Band minimum with Rashba spin–orbit coupling and a Zeeman term, in a rectangular lattice with plane group pg

A spin-½ particle in the infinite plane has H = p² + 0.6 p₁σy − 0.6 p₂σx + 0.2 σz + V, where p₁ and p₂ are the components of −i∇ along ∇x and across it (on the side of ∇y), and

V = −0.8 C₁ − 0.5 C₂ + 0.4 C₃
C₁ = sin x sin y
C₂ = sin x cos y
C₃ = sin 2x cos y

The coordinates are the phases bᵢ·r of the cell's reciprocal basis, so ∇² = ∂x² + 2∂y², with energies in units of ħ²b₁²/2m. Reciprocal vectors G = (h, j) have integer entries, and |G|² = h² + 2j². Bound its least energy E₁ over all Bloch vectors. Γ is the point k = 0.

Bounds are rounded outwards (lower ones down, upper ones up), and squared distances are rounded up. Percentages come from the printed numbers.

Term by term V ≥ −(0.8×1 + 0.5×1 + 0.4×1) = −1.7, and subdividing the cell proves V ≥ v = −1.06. First bound E₀, the least energy of p² + V, whose eigenfunction is positive and so fully symmetric.

function | t = p² | mean square
f₁ = 1 | 0 | 1
f₂ = sin x sin y | 3 | 1/4
f₃ = sin x cos y | 3 | 1/4
f₄ = cos 2x | 4 | 1/2
f₅ = sin 2x cos y | 6 | 1/4
f₆ = cos 2y | 8 | 1/2
f₇ = sin 2y | 8 | 1/2
f₈ = cos x sin 2y | 9 | 1/4
f₉ = cos 2x cos 2y | 12 | 1/4
f₁₀ = cos 2x sin 2y | 12 | 1/4
f₁₁ = cos 3x sin 2y | 17 | 1/4

C₁f₁ = f₂
C₂f₁ = f₃
C₃f₁ = f₅
Vf₁ = −0.8 f₂ − 0.5 f₃ + 0.4 f₅
C₁f₂ = (1/4) f₁ − (1/4) f₄ − (1/4) f₆ + (1/4) f₉
C₂f₂ = (1/4) f₇ − (1/4) f₁₀
C₃f₂ = (1/4) f₈ − (1/4) f₁₁
Vf₂ = −0.2 f₁ + 0.2 f₄ + 0.2 f₆ − 0.125 f₇ + 0.1 f₈ − 0.2 f₉ + 0.125 f₁₀ − 0.1 f₁₁

Orthogonal to f₁ and f₂, p² + V ≥ t + v ≥ 1 − 1.06 = −0.06. So E = −0.092 is a lower bound if the Schur complement of p² + V − E on f₁ and f₂ is nonnegative. Each other function lowers that by at most the product of its couplings over t + v − E, which leaves [[a, b], [b, c]], with
a = 0.092 − 0.0625/2.032 − 0.04/5.032 ≥ 0.0532
c = 0.773 − 0.02/3.032 − 0.0278125/7.032 − 0.0025/8.032 − (89/6400)/11.032 − 0.0025/16.032 ≥ 0.7607
b = −0.2
As a > 0 and ac ≥ b², E₀ ≥ −0.092. From above, f₁ + u f₂ has energy (−0.4 u + 0.75 u²)/(1 + 0.25 u²), and u = 0.26 gives E₀ ≤ −0.052. More functions give −0.0803 ≤ E₀ ≤ −0.0802.

Without V the least energy is min [p² − √(0.36 p² + 0.04)] = −0.2, so E₁ ≥ −1.260. Multiplying the minimizing spinor plane wave by that eigenfunction gives E₁ ≤ E₀ − 0.2 ≤ −0.280. Completing squares, H = (p₁ + 0.3σy)² + (p₂ − 0.3σx)² − 0.18 + 0.2σz + V. A gauge field, even a matrix one, can't bring the kinetic energy below that of the spinor's modulus, so this diamagnetic inequality gives E₁ ≥ E₀ − 0.18 − 0.2 ≥ −0.461. Or give a share s of p² to the spin terms and the rest to V, and add the two parts' least energies. These rows include the best of s = 0.1, 0.2, …, 0.9:

s | spin part ≥ | lattice part ≥ | E₁ ≥
0.3 | −0.334 | −0.114 | −0.448
0.5 | −0.236 | −0.158 | −0.394
0.7 | −0.207 | −0.249 | −0.456

V's symmetries, with the spin turned to match and time reversed for each reflection, leave 1/2 of the zone, a quadrilateral with corners X = (1/2, 0), X′ = (−1/2, 0), S = (1/2, 1/2) and S′ = (−1/2, 1/2). Keep 86 spinor waves, and use H ≥ p² − 0.6 |p| − 1.26 on the rest, with |p| ≥ |G| − max |k|, in a Schur complement at energy 0.8, to get a lower matrix. Cut the domain into cells, and let μ be the lower matrix's least eigenvalue at k, which is at most the lowest band there. For any point c, μ − |k − c|² is concave in k, so its least value at the corners bounds the whole cell. With rounded entries, eight triangles give E₁ ≥ −0.330:

corners | μ there | c | squared distance to c | least difference
(0, 0), X′, (−1/4, 1/8) | −0.290, −0.210, −0.267 | (−0.17, 0) | 0.029, 0.109, 0.038 | −0.319
(0, 0), (−1/4, 1/8), (0, 1/4) | −0.290, −0.267, −0.257 | (−0.05, 0.09) | 0.019, 0.043, 0.054 | −0.311
(0, 1/4), X′, (−1/2, 1/4) | −0.257, −0.210, −0.149 | (−0.22, 0.14) | 0.073, 0.118, 0.103 | −0.330
(0, 1/4), (−1/2, 1/4), S′ | −0.257, −0.149, 0.009 | (−0.14, 0.25) | 0.020, 0.130, 0.255 | −0.279
(0, 1/4), S, S′ | −0.257, 0.009, 0.009 | (0, 0.36) | 0.025, 0.290, 0.290 | −0.282
(1/4, 1/8), (0, 0), (0, 1/4) | −0.267, −0.290, −0.257 | (0.05, 0.09) | 0.043, 0.019, 0.054 | −0.311
X, (0, 0), (1/4, 1/8) | −0.210, −0.290, −0.267 | (0.17, 0) | 0.109, 0.029, 0.038 | −0.319
X, S, (0, 1/4) | −0.210, 0.009, −0.257 | (0.22, 0.14) | 0.118, 0.338, 0.073 | −0.330

Ritz's value at Γ gives E₁ ≤ −0.289221. The slack is the distance to the best upper bound, as a share of E₀ − E₁ ≈ 0.209. Now bisect the worst cell repeatedly, each half keeping its parent's bound if that is better. Here the corner values and distances aren't rounded.

method | E₁ ≥ | slack | time
diamagnetic | −0.461 | 82% | –
sharing, s = 0.5 | −0.394 | 50% | –
two triangles | −0.499 | 100% | 16 ms
eight triangles | −0.328 | 19% | 78 ms
30 triangles | −0.2922 | 1.4% | 0.3 s
120 triangles | −0.289235 | 0.0067% | 1.3 s

So −0.289235 ≤ E₁ ≤ −0.289221. The spin terms gain between 1.04 and 1.05 times what they do without V. At other couplings:

spin–orbit terms times | E₀ − E₁ | without V | a near-best k
0.5 | [0.202, 0.203] | 0.200 | (0, 0)
1 | [0.208, 0.210] | 0.200 | (0, 0)
1.5 | [0.270, 0.271] | 0.252 | (0.40, 0)